Is there a gap in a qutrit chain with the moves 01 ↔ 10, 02 ↔ 20 and 11 ↔ 21?

Each site of an infinite chain has the states |0⟩, |1⟩, |2⟩, and H = Σhᵢ, where hᵢ acts on 2 consecutive sites as P₁ + P₂ + P₃ + P₄, with orthogonal projectors on
P₁: |01⟩ − |10⟩
P₂: 3|02⟩ − 2|20⟩
P₃: 2|11⟩ − |21⟩
P₄: the span of |12⟩, |22⟩
Bound Δ, the infimum of the positive spectrum over all finite defects and domain walls between zero-energy states.

Lower bounds on the levels εₘ are rounded down.

The moves conserve the count N(1) + N(2). Up to period 3, the repeating pattern on which no term acts is 0.

On 3 sites, h₁+h₂ splits the strings on which it acts into connected classes:
001 010 100: [[1,−1,0], [−1,2,−1], [0,−1,1]]/2, eigenvalues 0, 1/2, 3/2
002 020 200: [[9,−6,0], [−6,13,−6], [0,−6,4]]/13, eigenvalues 0, 7/13, 19/13
011 021 101 110 201 210: [[169,−52,−65,0,0,0], [−52,116,0,0,−60,0], [−65,0,130,−65,0,0], [0,0,−65,169,0,−52], [0,−60,0,0,105,−65], [0,0,0,−52,−65,91]]/130, characteristic polynomial 2600x⁶ − 15600x⁵ + 35250x⁴ − 37000x³ + 17775x² − 3150x + 4, eigenvalues 0.00128, 0.475, 0.588, 1.41, …
012 102 120: [[39,−13,0], [−13,31,−12], [0,−12,34]]/26, characteristic polynomial (x − 2)(13x² − 26x + 11), eigenvalues (13 − √26)/13, (13 + √26)/13, 2
022 202 220: [[22,−6,0], [−6,13,−6], [0,−6,17]]/13, eigenvalues 7/13, 19/13, 2
111 121 211 221: [[8,−2,−2,0], [−2,6,0,0], [−2,0,5,−2], [0,0,−2,6]]/5, characteristic polynomial (x − 1)(x − 2)(5x² − 10x + 4), eigenvalues (5 − √5)/5, 1, (5 + √5)/5, 2
112 212: [[9,−2], [−2,6]]/5, eigenvalues 1, 2
122 (and 1 more with this spectrum): 2

Lower bounds. Let εₘ be the least nonzero level of m consecutive terms with open ends. Terms more than 1 apart commute, so their products are ≥ 0, and ‖h‖ ≤ 1. Squaring the block and adding its translates, as Knabe did, then gives Δ ≥ (mεₘ − 1)/(m − 1), which no length below makes positive. A semidefinite program also looks for a γ for which H² − γH splits into positive m-term pieces and positive distant products, so Δ ≥ γ.
m | largest matrix | εₘ ≥ | in the class of | unknowns in the program | γ | seconds
2 | 6 | 0.00127 | 011 | 5 | fails (≈ −0.94) | 0.02
3 | 16 | 0.00169 | 0011 | 54 | fails (≈ −0.010) | 0.05
4 | 40 | 0.00178 | 00011 | 375 | fails (≈ −0.0062) | 0.1
5 | 120 | 0.00175 | 000011 | – | not run | 0.05
6 | 336 | 0.00165 | 0000011 | – | not run | 0.2

Upper bounds. H maps a finite defect in such patterns only to other shapes and positions of it, and any positive level among these is at least Δ (z is the Bloch phase per step, tried at ±1). A search of hundreds of defects for low levels gave these examples:
- …000 2 000… only hops, in steps of 1. On it 13H = 13 − 6z − 6z⁻¹. At z = 1 this is 1/13.
- …000 1 000… only hops, in steps of 1. On it 2H = 2 − z − z⁻¹. Its rank is 0 at z = 1 but 1 at z = −1. So a band rises continuously from zero, as about 0.50 times the squared change in wave number.

Hence Δ = 0, and no block of any length could give a positive bound.